Order of two Bloch levels at X in a tetragonal lattice with space group P4₁22

A particle in the infinite continuum has H = −∇² + V, with

V = 0.1 C₁ − 0.2 C₂
C₁ = cos x + cos y
C₂ = sin x sin z − sin y cos z

The coordinates are the phases bᵢ·r of the cell's reciprocal basis, so ∇² = ∂x² + ∂y² + 0.75∂z², with energies in units of ħ²b₁²/2m. Reciprocal vectors G = (h, j, l) have integer entries, and |G|² = h² + j² + 0.75l².

At Bloch vector k = (1/2, 0, 0), sector A is odd under (x, y, z) → (−x, −y, z + π) and (−x, y, −z). Sector B is even under (−x, −y, z + π) and (−x, y, −z). Bound their lowest levels, E_A and E_B, and Δ = E_B − E_A.

Bounds are rounded outwards (lower ones down, upper ones up). Percentages and bounds on Δ come from the printed numbers.

Term by term V ≥ −(0.1×2 + 0.2×2) = −0.6, and subdividing the cell proves V ≥ v = −0.347.

Sector A has symmetrized waves of kinetic energy 0.25, 1, 1.25, …, of which ten are needed.

function | kinetic energy t | mean square
f₁ = sin(x/2) | 0.25 | 1/2
f₂ = cos(x/2) sin z | 1 | 1/4
f₃ = sin(x/2) cos y | 1.25 | 1/4
f₄ = sin(x/2) sin y cos z | 2 | 1/8
f₅ = cos(x/2) cos y sin z | 2 | 1/8
f₆ = sin(3x/2) | 2.25 | 1/2
f₇ = cos(3x/2) sin z | 3 | 1/4
f₈ = sin(x/2) cos 2z | 3.25 | 1/4
f₉ = cos(x/2) sin y sin 2z | 4.25 | 1/8
f₁₀ = sin(3x/2) cos 2z | 5.25 | 1/4

C₁f₁ = −(1/2) f₁ + f₃ + (1/2) f₆
C₂f₁ = (1/2) f₂ − f₄ − (1/2) f₇
Vf₁ = −0.05 f₁ − 0.1 f₂ + 0.1 f₃ + 0.2 f₄ + 0.05 f₆ + 0.1 f₇
C₁f₂ = (1/2) f₂ + f₅ + (1/2) f₇
C₂f₂ = (1/4) f₁ + (1/4) f₆ − (1/4) f₈ − (1/2) f₉ − (1/4) f₁₀
Vf₂ = −0.05 f₁ + 0.05 f₂ + 0.1 f₅ − 0.05 f₆ + 0.05 f₇ + 0.05 f₈ + 0.1 f₉ + 0.05 f₁₀

So f₁ has energy θ = 0.25 − 0.05 = 0.2, and squared couplings (after normalization) w₂ = 0.1²/2 = 0.005, w₃ = 0.1²/2 = 0.005, w₄ = 0.2²/4 = 0.01, w₆ = 0.05² = 0.0025 and w₇ = 0.1²/2 = 0.005. Orthogonal to f₁ and f₂, H ≥ t + v ≥ 1.25 − 0.347 = 0.903. So E = 0.1771 is a lower bound if the Schur complement of H − E on f₁ and f₂ is nonnegative. Each other function lowers that by at most the product of its couplings over t + v − E, which leaves 1/2 × [[a, b], [b, c]], with
a = 0.0229 − 0.005/0.7259 − 0.01/1.4759 − 0.0025/1.7259 − 0.005/2.4759 ≥ 0.00576
c = 0.43645 − 0.0025/1.4759 − 0.0025/1.7259 − 0.00125/2.4759 − 0.00125/2.7259 − 0.0025/3.7259 − 0.00125/4.7259 ≥ 0.4314
|b| = |−0.05 + 0.0025/1.7259 − 0.0025/2.4759| ≤ 0.04957
As a > 0 and ac ≥ b², E_A ≥ 0.1771. From above, f₁ + u f₂ has energy (0.2 − 0.1 u + 0.525 u²)/(1 + 0.5 u²), and u = 0.12 gives E_A ≤ 0.1942.

Sector B starts at t = 0.25, 1, 1.25, …, of which ten are needed.

function | t | mean square
g₁ = cos(x/2) | 0.25 | 1/2
g₂ = sin(x/2) sin z | 1 | 1/4
g₃ = cos(x/2) cos y | 1.25 | 1/4
g₄ = sin(x/2) cos y sin z | 2 | 1/8
g₅ = cos(x/2) sin y cos z | 2 | 1/8
g₆ = cos(3x/2) | 2.25 | 1/2
g₇ = sin(3x/2) sin z | 3 | 1/4
g₈ = cos(x/2) cos 2z | 3.25 | 1/4
g₉ = sin(x/2) sin y sin 2z | 4.25 | 1/8
g₁₀ = cos(3x/2) cos 2z | 5.25 | 1/4

C₁g₁ = (1/2) g₁ + g₃ + (1/2) g₆
C₂g₁ = (1/2) g₂ − g₅ + (1/2) g₇
Vg₁ = 0.05 g₁ − 0.1 g₂ + 0.1 g₃ + 0.2 g₅ + 0.05 g₆ − 0.1 g₇
C₁g₂ = −(1/2) g₂ + g₄ + (1/2) g₇
C₂g₂ = (1/4) g₁ − (1/4) g₆ − (1/4) g₈ − (1/2) g₉ + (1/4) g₁₀
Vg₂ = −0.05 g₁ − 0.05 g₂ + 0.1 g₄ + 0.05 g₆ + 0.05 g₇ + 0.05 g₈ + 0.1 g₉ − 0.05 g₁₀

Here θ = 0.25 + 0.05 = 0.3, and w₂ = 0.1²/2 = 0.005, w₃ = 0.1²/2 = 0.005, w₅ = 0.2²/4 = 0.01, w₆ = 0.05² = 0.0025 and w₇ = 0.1²/2 = 0.005. Keeping g₁ and g₂, with E = 0.2735 below 1.25 − 0.347:
a = 0.0265 − 0.005/0.6295 − 0.01/1.3795 − 0.0025/1.6295 − 0.005/2.3795 ≥ 0.00767
c = 0.33825 − 0.0025/1.3795 − 0.0025/1.6295 − 0.00125/2.3795 − 0.00125/2.6295 − 0.0025/3.6295 − 0.00125/4.6295 ≥ 0.33294
|b| = |−0.05 − 0.0025/1.6295 + 0.0025/2.3795| ≤ 0.05049
As a > 0 and ac ≥ b², E_B ≥ 0.2735. From above, g₁ + u g₂ has energy (0.3 − 0.1 u + 0.475 u²)/(1 + 0.5 u²), and u = 0.15 gives E_B ≤ 0.2924.

So far 0.0793 ≤ Δ ≤ 0.1153, which already puts A lower. Now let P project on a sector's n functions of least kinetic energy, listed above or not. Ritz's upper bound ignores the rest. Schur's lower bound keeps the couplings to them, but lowers V to −0.347 among them. Aronszajn's lowers W = V + 0.347 ≥ 0 to WP(PWP)⁻¹PW, and also bounds the second level, which Temple's inequality needs.

sector | n | Ritz (upper) | Schur | Aronszajn | Temple | (upper − best lower)/splitting | time
A | 1 | 0.200 | 0.172 | 0.174 | 0.142 | 27% | 11 ms
A | 3 | 0.1893 | 0.1790 | 0.1794 | 0.1684 | 10% | 8 ms
A | 7 | 0.180701 | 0.180627 | 0.180629 | 0.180368 | 0.074% | 6 ms
A | 16 | 0.180644 | 0.180633 | 0.180633 | 0.180575 | 0.011% | 6 ms
A | 37 | 0.18063383 | 0.18063381 | 0.18063381 | 0.18063371 | 2.0×10⁻⁵% | 10 ms
B | 1 | 0.300 | 0.268 | 0.270 | 0.226 | 31% | 5 ms
B | 3 | 0.288 | 0.276 | 0.276 | 0.260 | 12% | 5 ms
B | 7 | 0.278669 | 0.278575 | 0.278577 | 0.278146 | 0.094% | 5 ms
B | 16 | 0.278596 | 0.278582 | 0.278582 | 0.278494 | 0.014% | 6 ms
B | 37 | 0.27858344 | 0.27858342 | 0.27858342 | 0.27858325 | 2.0×10⁻⁵% | 8 ms

Hence 0.09794959 ≤ Δ ≤ 0.09794963, and A is lower. Among all the levels at this k (uncertified), E_A is band 1 and E_B is band 2.

First-order perturbation theory gives Δ = 0.1. Second order gives 0.2 − 0.005/0.75 − 0.005/1 − 0.01/1.75 − 0.0025/2 − 0.005/2.75 ≈ 0.17955 for A, which is provably too low, by about 1.1% of |Δ|. For B it gives 0.3 − 0.005/0.75 − 0.005/1 − 0.01/1.75 − 0.0025/2 − 0.005/2.75 ≈ 0.27955, which is provably too high, by about 0.99% of |Δ|.

Against E_B ≈ 0.27858343, at n = 7 the Ritz value, 0.27866880, is 0.00008537 too high and the Schur bound, 0.27857551, is 0.00000792 too low. The omitted part of the state has mean kinetic energy 4.2 and mean potential −0.02 (uncertified), where the bound assumes −0.347. Giving every omitted function the least of their kinetic energies, 3.25, makes the Schur bound 0.27853561, which multiplies its error by 6.0. Using the floor −0.6 instead makes the Schur bound 0.27856833, which multiplies its error by 1.9.